Do the charges −1, −1.05 and 1 bind at masses 1, 1/2 and 1?

In the 3D continuum (ħ = 1), three particles with masses 1, 1/2 and 1 and charges −1, −1.05 and 1 have
H = p₁²/2 + p₂² + p₃²/2 + 1.05/r₁₂ − 1/r₁₃ − 1.05/r₂₃.
E is the bottom of the spectrum at zero total momentum, with no exchange symmetry imposed.

Final and intermediate bounds are rounded outwards (lower ones down, upper ones up), with their coefficients rounded in the safe direction. Percentages come from the printed numbers.

1. The threshold. The atom 13 has reduced mass 1/2 and energy −1/4 and the atom 23 has reduced mass 1/3 and energy −0.18375, so binding means E < −1/4.

2. One exponential. Any state's mean energy bounds E from above. Put r₁₂ = x + y, r₁₃ = x + z, r₂₃ = y + z, with volume r₁₂r₁₃r₂₃ dx dy dz. For the weight exp(−αx − βy − γz), let Π = αβγ. In units of 1/Π³, the overlap (the integral of 1) is 2(α + β + γ)(αβ + αγ + βγ) − 4Π, and the integral of 1/r₁₂ is 2α²β² + (α + β + γ)Π. By parts, ψ = e^(−F) has ⟨p²⟩ = ⟨∇²F⟩/2. Between two exponentials with exponents a, b and a′, b′ at a particle, its p² gives (a + b)(a′ + b′) − (ab′ + a′b)(1 − cos θ), with θ the angle there, and the integral of 1 − cos θ₁ is 4α²(β + γ). Take ψ = exp(−13r₁₃/2 − r₂₃/2).
ψ² has (α, β, γ) = (13, 1, 14), Π = 182 and overlap 2·28·209 − 4·182 = 10976. 1/r₁₂ gives 2·13² + 5096 = 5434, 1/r₁₃ gives 2·182² + 5096 = 71344 and 1/r₂₃ gives 2·14² + 5096 = 5488.
Then p₁² gives (13/2)·71344 = 463736, p₂² gives (1/2)·5488 = 2744 and p₃² gives (13/2)·71344 + (1/2)·5488 = 466480. The kinetic energy is (1/2)·463736 + 2744 + (1/2)·466480 = 467852 and the net attraction is −1.05·5434 + 71344 + 1.05·5488 = 71400.7.
Multiplying the exponents by λ gives ⟨H⟩ ≤ 42.625λ² − 6.50516λ. At λ ≈ 0.07631, E ≤ −6.50516²/(4·42.625) ≤ −0.24819. That is 0.72% above −1/4.

3. Two exponentials. Take ψ = φ + χ/2, with φ = exp(−14r₁₃ − r₂₃) and χ = exp(r₁₂ − 6r₁₃ − 10r₂₃).
φ² has (α, β, γ) = (28, 2, 30), Π = 1680 and overlap 2·60·956 − 4·1680 = 108000. 1/r₁₂ gives 2·56² + 100800 = 107072, 1/r₁₃ gives 2·840² + 100800 = 1512000 and 1/r₂₃ gives 2·60² + 100800 = 108000.
Then p₁² gives 14·1512000 = 21168000, p₂² gives 108000 and p₃² gives 14·1512000 + 108000 = 21276000. The kinetic energy is (1/2)·21168000 + 108000 + (1/2)·21276000 = 21330000 and the net attraction is −1.05·107072 + 1512000 + 1.05·108000 = 1512974.4.
φχ has (α, β, γ) = (19, 10, 31), Π = 5890 and overlap 2·60·1089 − 4·5890 = 107120. 1/r₁₂ gives 2·190² + 353400 = 425600, 1/r₁₃ gives 2·589² + 353400 = 1047242 and 1/r₂₃ gives 2·310² + 353400 = 545600. The three 1 − cos θ give 59204, 20000 and 111476.
Then p₁² gives 70·107120 + 14·59204 = 8327256, p₂² gives 9·107120 + 20000 = 984080 and p₃² gives 240·107120 − 146·111476 = 9433304. The kinetic energy is (1/2)·8327256 + 984080 + (1/2)·9433304 = 9864360 and the net attraction is −1.05·425600 + 1047242 + 1.05·545600 = 1173242.
χ² has (α, β, γ) = (10, 18, 32), Π = 5760 and overlap 2·60·1076 − 4·5760 = 106080. 1/r₁₂ gives 2·180² + 345600 = 410400, 1/r₁₃ gives 2·320² + 345600 = 550400 and 1/r₂₃ gives 2·576² + 345600 = 1009152.
Then p₁² gives −410400 + 6·550400 = 2892000, p₂² gives −410400 + 10·1009152 = 9681120 and p₃² gives 6·550400 + 10·1009152 = 13393920. The kinetic energy is (1/2)·2892000 + 9681120 + (1/2)·13393920 = 17824080 and the net attraction is −1.05·410400 + 550400 + 1.05·1009152 = 1179089.6.
Relative to φ², the other two have the weights (168/589)³ ≈ 0.02320502 and (1/4)·(7/24)³ ≈ 0.006202980. The sums are about 111143.73 for the norm, 21669465 for the kinetic energy and 1547513.4 for the attraction.
Multiplying the exponents by λ gives ⟨H⟩ ≤ 194.968λ² − 13.9235λ. At λ ≈ 0.03571, E ≤ −13.9235²/(4·194.968) ≤ −0.24858.

Result: E ≤ −1/4, the threshold itself. The trial states reach only −0.24858, so they fail to prove binding. Their failure doesn't prove its absence.

Second case. Three particles with masses 1, 1/2 and 1 and charges −1, −1 and 1.05 have
H = p₁²/2 + p₂² + p₃²/2 + 1/r₁₂ − 1.05/r₁₃ − 1.05/r₂₃.

1. The threshold. The atom 13 has reduced mass 1/2 and energy −0.275625 and the atom 23 has reduced mass 1/3 and energy −0.18375, so binding means E < −0.275625. Far away, particle 2 feels −1/(20r), which guarantees some binding but not how much.

2. One exponential. Take ψ = exp(−13r₁₃/2 − r₂₃/2).
ψ² has (α, β, γ) = (13, 1, 14), Π = 182 and overlap 2·28·209 − 4·182 = 10976. 1/r₁₂ gives 2·13² + 5096 = 5434, 1/r₁₃ gives 2·182² + 5096 = 71344 and 1/r₂₃ gives 2·14² + 5096 = 5488.
Then p₁² gives (13/2)·71344 = 463736, p₂² gives (1/2)·5488 = 2744 and p₃² gives (13/2)·71344 + (1/2)·5488 = 466480. The kinetic energy is (1/2)·463736 + 2744 + (1/2)·466480 = 467852 and the net attraction is −5434 + 1.05·71344 + 1.05·5488 = 75239.6.
Multiplying the exponents by λ gives ⟨H⟩ ≤ 42.625λ² − 6.85491λ. At λ ≈ 0.08041, E ≤ −6.85491²/(4·42.625) ≤ −0.27559. That is 0.013% above −0.275625.

3. Two exponentials. Take ψ = φ + χ/2, with φ = exp(−12r₁₃ − r₂₃) and χ = exp(r₁₂ − 6r₁₃ − 8r₂₃).
φ² has (α, β, γ) = (24, 2, 26), Π = 1248 and overlap 2·52·724 − 4·1248 = 70304. 1/r₁₂ gives 2·48² + 64896 = 69504, 1/r₁₃ gives 2·624² + 64896 = 843648 and 1/r₂₃ gives 2·52² + 64896 = 70304.
Then p₁² gives 12·843648 = 10123776, p₂² gives 70304 and p₃² gives 12·843648 + 70304 = 10194080. The kinetic energy is (1/2)·10123776 + 70304 + (1/2)·10194080 = 10229232 and the net attraction is −69504 + 1.05·843648 + 1.05·70304 = 890145.6.
φχ has (α, β, γ) = (17, 8, 27), Π = 3672 and overlap 2·52·811 − 4·3672 = 69656. 1/r₁₂ gives 2·136² + 190944 = 227936, 1/r₁₃ gives 2·459² + 190944 = 612306 and 1/r₂₃ gives 2·216² + 190944 = 284256. The three 1 − cos θ give 40460, 11264 and 72900.
Then p₁² gives 60·69656 + 12·40460 = 4664880, p₂² gives 7·69656 + 11264 = 498856 and p₃² gives 182·69656 − 102·72900 = 5241592. The kinetic energy is (1/2)·4664880 + 498856 + (1/2)·5241592 = 5452092 and the net attraction is −227936 + 1.05·612306 + 1.05·284256 = 713454.1.
χ² has (α, β, γ) = (10, 14, 28), Π = 3920 and overlap 2·52·812 − 4·3920 = 68768. 1/r₁₂ gives 2·140² + 203840 = 243040, 1/r₁₃ gives 2·280² + 203840 = 360640 and 1/r₂₃ gives 2·392² + 203840 = 511168.
Then p₁² gives −243040 + 6·360640 = 1920800, p₂² gives −243040 + 8·511168 = 3846304 and p₃² gives 6·360640 + 8·511168 = 6253184. The kinetic energy is (1/2)·1920800 + 3846304 + (1/2)·6253184 = 7933296 and the net attraction is −243040 + 1.05·360640 + 1.05·511168 = 672358.4.
Relative to φ², the other two have the weights (52/153)³ ≈ 0.03925868 and (1/4)·(78/245)³ ≈ 0.008067251. The sums are about 73593.37 for the norm, 10507270 for the kinetic energy and 923579.0 for the attraction.
Multiplying the exponents by λ gives ⟨H⟩ ≤ 142.775λ² − 12.5497λ. At λ ≈ 0.04395, E ≤ −12.5497²/(4·142.775) ≤ −0.27577.

Result: E ≤ −0.27577. The system is bound by at least 0.27577 − 0.275625 ≥ 0.00014, or about 0.051% of the atom's binding energy, which step 2's state missed. A large basis gives −0.27653 (uncertified), so the proof finds about 15% of the binding.
Step 3's state has ⟨1/r₁₂⟩ ≤ 0.0481, ⟨1/r₁₃⟩ ≈ 0.520 and ⟨1/r₂₃⟩ ≈ 0.0511. So it stays below −0.275625 while the coefficient of 1/r₁₂ is under 1 + 0.00014/0.0481 ≥ 1.0029.